A lower bound worked in full for the nitrate radical (NO₃) with N–O1 at 2.1 Å, (3e, 3o)

The model geometry is planar D3h, with these bond lengths in Å: each N–O 1.22. From there N–O1 is set to 2.1 Å, the pieces moving rigidly. H is the Coulomb Hamiltonian of 3 electrons in the 3 natural orbitals of a ²B₂ CASSCF/def2-SVP solution, with 14 inner orbitals (7 a₁, 1 a₂, 2 b₁, 4 b₂) kept full.

Orbitals (C2v labels; main atomic weights):
1 (a₁): σ(N–O1); O1 2p 53%, O2/O3 2p 24%
2 (b₂): O1 2p
3 (a₁): σ*(N–O1); O1 2p 47%, O2/O3 2p 21%, N 2p 21%

With E_pq = Σ_σ a†_pσ a_qσ, and leaving out the constant energy of the nuclei and inner orbitals, H = Σ h_pq E_pq + ½ Σ (pq|rs)(E_pq E_rs − δ_qr E_ps). The integrals below, rounded to whole millihartrees (mEh), define this finite model, whose lower bounds say nothing about the continuum. Those not related to them by permutation symmetry are zero.
h₁₁ = −1430, h₂₂ = −1678, h₃₃ = −1315, h₁₃ = 319
(11|11) = 459, (22|22) = 830, (33|33) = 504, (11|22) = 490, (11|33) = 476, (22|33) = 510
(12|12) = 21, (13|13) = 218, (23|23) = 22
(11|13) = −75, (12|23) = −21, (13|22) = −255, (13|33) = −75

Enclose its lowest doublet energy E by a trial state and a certificate short enough to check.

Energy bounds are rounded outwards (lower ones down, upper ones up), and floors on eigenvalues and the certificate's constant are rounded down. Gaps come from the printed energies.

The determinant Φ with occupations |210⟩ has E₀ = 2h₁₁ + h₂₂ + (11|11) + 2(11|22) − (12|12) = −3120. These orthogonal functions have its spin:
E₃₁²Φ/2, with coupling to Φ (13|13) = 218, lies −2h₁₁ + 2h₃₃ − (11|11) + (33|33) − 2(11|22) + 2(22|33) + (12|12) − (23|23) = 314 above it
E₃₂E₂₁Φ, with squared norm 2 and coupling to Φ h₁₃ + (11|13) + (12|23) + (13|22) = −32
On Φ and these, H − E₀ has the lower triangle [0; 218, 314; −32, 31, 151]. The coefficients 1, −0.52, 0.13 give E ≤ −3120 − 151.7737/1.3042 ≤ −3236.37. Full CI, which is numerically exact, gives E ≤ −3243.643, so the correlation energy E₀ − E is 123.643 mEh.

On 3 electrons, H is a sum over pairs of K = (h + h′)/2 + v, where h and h′ act on the pair's two electrons and v is their repulsion. A doublet has on average 1.5 singlet and 1.5 triplet pairs. Each costs at least K's lowest eigenvalue for its spin (the D condition). The normalized pair 11 has 2×(−1430)/2 + 459 = −971.0, and 12 has (−1430 − 1678)/2 + 490 ± 21. Here are K's blocks, as rounded lower triangles, each with a floor on its eigenvalues that was proved by exact elimination.
Singlet 11, 13, 22, 33: [−971.0; 119.5, −678.5; 21.0, −29.7, −848.0; 218.0, 119.5, 22.0, −811.0] ≥ −1125.7
Singlet 12, 23: [−1043.0; −116.5, −964.5] ≥ −1126.7
Triplet 12, 23: [−1085.0; 74.5, −1008.5] ≥ −1130.5
Triplet 13: −1114.5
So E ≥ −1.5×1126.7 − 1.5×1130.5 = −3385.8, a gap of 115% of the correlation energy.

Holes give the Q condition. The full shell has the Fock elements F₁₁ = −1430 + 459 + 2×490 − 21 + 2×476 − 218 = 722, F₂₂ = −1678 + 830 + 2×490 − 21 + 2×510 − 22 = 1109, F₃₃ = −1315 + 504 + 2×476 − 218 + 2×510 − 22 = 921 and F₁₃ = −320, and the energy tr(h + F) = −1671. Its 3 holes have −F for h and the same repulsion, and form 1.5 singlet and 1.5 triplet pairs.
Singlet 11, 13, 22, 33: [−263.0; 120.2, −127.5; 21.0, −29.7, −279.0; 218.0, 120.2, 22.0, −417.0] ≥ −573.7
Singlet 12, 23: [−404.5; −116.0, −483.0] ≥ −566.3
Triplet 12, 23: [−446.5; 74.0, −527.0] ≥ −571.0
Triplet 13: −563.5
So E ≥ −1671 − 1.5×573.7 − 1.5×571.0 ≥ −3388.1, a gap of 117%.

Subtracting squares first does better. Let γ_pq = ⟨E_pq⟩ and Γ_pq,rs = Σ_στ ⟨a†_pσ a†_qτ a_sτ a_rσ⟩ = Γ_qp,sr = Γ_rs,pq in a real state, so that ⟨H⟩ = Σ h_pq γ_pq + ½ Σ (pr|qs) Γ_pq,rs. ‖B‖² is ⟨B†B⟩ summed over any spin components, and P†_pq = a†_p↑a†_q↓ + a†_q↑a†_p↓ (one term if p = q).
s₁ = ‖P†₁₁ + 0.59P†₁₃ + 0.53P†₃₃‖² = 1.9771 − 1.3481γ₁₁ − 0.629γ₃₃ − 1.8054γ₁₃ + 0.5Γ₁₁,₁₁ + 0.3481Γ₁₃,₁₃ + 0.3481Γ₁₃,₃₁ + 0.14045Γ₃₃,₃₃ + 1.18Γ₁₁,₁₃ + 0.53Γ₁₁,₃₃ + 0.6254Γ₁₃,₃₃
s₂ = ‖P†₁₂ − 0.53P†₂₃‖² = 2.5618 − γ₁₁ − 1.2809γ₂₂ − 0.2809γ₃₃ + 1.06γ₁₃ + Γ₁₂,₁₂ + Γ₁₂,₂₁ + 0.2809Γ₂₃,₂₃ + 0.2809Γ₂₃,₃₂ − 1.06Γ₁₂,₂₃ − 1.06Γ₁₂,₃₂
s₃ = ‖P†₁₃ − 0.45P†₁₁ − 0.25P†₃₃‖² = 2.265 − 1.2025γ₁₁ − 1.0625γ₃₃ + 1.4γ₁₃ + 0.10125Γ₁₁,₁₁ + Γ₁₃,₁₃ + Γ₁₃,₃₁ + 0.03125Γ₃₃,₃₃ − 0.9Γ₁₁,₁₃ + 0.1125Γ₁₁,₃₃ − 0.5Γ₁₃,₃₃

In ⟨H⟩ − 189.5s₁ − 20s₂ − 16.4s₃, these coefficients change:
constant: −1.9771×189.5 − 2.5618×20 − 2.265×16.4 ≥ −463.05
γ₁₁: −1430 + 1.3481×189.5 + 20 + 1.2025×16.4 ≈ −1134.81
γ₂₂: −1678 + 1.2809×20 ≈ −1652.38
γ₃₃: −1315 + 0.629×189.5 + 0.2809×20 + 1.0625×16.4 ≈ −1172.76
γ₁₃: 638 + 1.8054×189.5 − 1.06×20 − 1.4×16.4 ≈ 935.96
Γ₁₁,₁₁: 229.5 − 0.5×189.5 − 0.10125×16.4 ≈ 133.09
Γ₁₂,₁₂: 490 − 20 = 470
Γ₁₂,₂₁: 21 − 20 = 1
Γ₁₃,₁₃: 476 − 0.3481×189.5 − 16.4 ≈ 393.64
Γ₁₃,₃₁: 218 − 0.3481×189.5 − 16.4 ≈ 135.64
Γ₂₃,₂₃: 510 − 0.2809×20 ≈ 504.38
Γ₂₃,₃₂: 22 − 0.2809×20 ≈ 16.38
Γ₃₃,₃₃: 252 − 0.14045×189.5 − 0.03125×16.4 ≈ 224.87
Γ₁₁,₁₃: −150 − 1.18×189.5 + 0.9×16.4 = −358.85
Γ₁₁,₃₃: 218 − 0.53×189.5 − 0.1125×16.4 = 115.72
Γ₁₂,₂₃: −42 + 1.06×20 = −20.8
Γ₁₂,₃₂: −510 + 1.06×20 = −488.8
Γ₁₃,₃₃: −150 − 0.6254×189.5 + 0.5×16.4 ≈ −260.31
Sharing each, unrounded, among its equal moments gives new integrals, and a new K.
Singlet 11, 13, 22, 33: [−868.64; 77.17, −624.52; 21.00, −29.70, −822.38; 115.72, 146.84, 22.00, −723.02] ≥ −933.11
Singlet 12, 23: [−922.60; −20.81, −891.81] ≥ −933.10
Triplet 12, 23: [−924.60; 0.01, −924.57] ≥ −924.61
Triplet 13: at least −895.79
So E ≥ −463.05 − 1.5×933.11 − 1.5×924.61 = −3249.63, a gap of 4.8%, and with the short trial state −3249.63 ≤ E ≤ −3236.37.

What each square buys, with the weights optimized afresh each time:
square | E ≥ with those up to it | E ≥ with all but it
s₁ | −3267.0 | −3385.8
s₂ | −3252.0 | −3255.1
s₃ | −3249.6 | −3252.0

A semidefinite program over all squares of aa, a†a† and a†a (DQG) certifies −3248.19 (a gap of 3.7%, in 0.02 s). Adding T1 and T2′, the sums of two squares of cubic operators whose three-electron terms cancel, gives −3243.644 (exact but for rounding).